Lower bounds from spin-reflection positivity for a ring of 8 sites in the attractive Hubbard model

The eight sites have one orbital each, and the eight bonds are 1–2–…–8 and 1–8. The Hamiltonian is H = −t Σ hᵢⱼ + U Σ nᵢ↑nᵢ↓, where hᵢⱼ = Σσ (c†ᵢσ cⱼσ + h.c.) hops along a bond. Here t = 1 and U = −4, so energies are in units of t.

E(N) is the lowest energy of this finite lattice model with N electrons. We certify E(6) and its even neighbours.

Bounds are rounded outwards (lower ones down, upper ones up), unless marked ≈. Differences and percentages come from the printed numbers, and errors marked < are rounded up.

Every multiplet of 6 electrons has a state with three of each spin. Its amplitudes form a 56×56 matrix W, indexed by the up and down occupations a and b. H acts as L(W) = TW + WT + D∘W, where T is the one-body operator for three spinless fermions, ∘ multiplies entries and D(a, b) = −4a·b. So D is minus a Gram matrix.

Replacing a Hermitian W by |W| can't raise that term and changes no other, so some lowest state has W₀ ⪰ 0 (Lieb). If W ≻ 0 and L(W) ⪰ eW, then E(6) tr(W₀W) = tr(W₀L(W)) ≥ e tr(W₀W). This matrix form of Barta's bound needs only 56×56 factorizations for 3,136 amplitudes. The one-electron levels are ±2, ±1.414 (twice) and 0 (twice). W = 1 has L(W) = 2T − 12, so the lowest three give e ≈ 2×(−4.828) − 12 = −21.656. The best determinant found gives −14.99854 and a converged Lanczos vector −16.29999. Errors below are measured from the latter, as shares of the correlation energy between the two, 1.30145.

The matrix exp(−βT) is a number-projected BCS state, and multiplying its entries by exp(−gD), a Gutzwiller factor, keeps it positive. With tr W² = 1 and δ = 10⁻⁷ added to the diagonal, the largest e and the Rayleigh quotient bracket E(6) (a dash is below −100):

β | g = 0 | g = 0.05 | g = 0.1 | g = 0.2 | g = 0.3
0.3 | [−17.8, −15.33] | [−18.3, −15.0] | [−18.7, −14.6] | [−19.5, −13.9] | [−20.1, −13.3]
0.5 | [−24.6, −15.82] | [−16.99, −15.79] | [−17.5, −15.57] | [−18.5, −14.8] | [−19.3, −14.1]
0.7 | [−49, −15.70] | [−23.6, −15.99] | [−16.78, −16.00] | [−17.8, −15.49] | [−18.7, −14.7]
1.5 | [–, −14.7] | [−49, −15.49] | [−25.0, −15.99] | [−17.7, −16.18] | [−17.8, −15.62]
3 | [–, −14.2] | [−59, −15.0] | [−35, −15.61] | [−24.9, −16.04] | [−22.0, −15.71]
10 | [–, −14.1] | [−88, −14.9] | [−49, −15.55] | [−31, −15.99] | [−25.1, −15.69]

The best lower bound here, at β = 0.7 and g = 0.1, errs by 37%, and the best upper bound, at β = 1.5 and g = 0.2, by 9.2%. Lanczos vectors grown from W = 1 needn't be positive, so δ is tuned for their lower bounds.

steps | least eigenvalue of W | δ | E(6) ≥ | error | E(6) ≤ | error
4 | −0.01 | 0.1 | −17.38 | 83% | −15.857 | 34%
8 | 4×10⁻⁴ | 0.01 | −16.80 | 38% | −16.288 | 0.92%
12 | 0.004 | 0.001 | −16.353 | 4.1% | −16.29992 | 0.0054%
16 | 0.004 | 3×10⁻⁵ | −16.30090 | 0.070% | −16.29999 | <0.0008%

After 31 Lanczos steps, W's eigenvalues begin 0.749, 0.301, 0.301, 0.197 and 0.189. With δ = 10⁻⁷ it proves −16.30000 ≤ E(6) ≤ −16.29999, in 0.01 s. Other sectors go the same way.

N | size of W | free electrons | E(N) ≥ | E(N) ≤ | E(N) − E(N − 2)
2 | 8 | −4.000 | −5.6618 | −5.6617 | –
4 | 28 | −6.828 | −11.1320 | −11.1319 | [−5.4703, −5.4701]
6 | 56 | −9.656 | −16.3000 | −16.2999 | [−5.1681, −5.1679]
8 | 70 | −9.656 | −20.6036 | −20.6035 | [−4.3037, −4.3035]
10 | 56 | −9.656 | −24.3000 | −24.2999 | [−3.6965, −3.6963]

So at N = 6 the next pair costs 0.8642 to 0.8646 more than the last, against 2.828 for free electrons.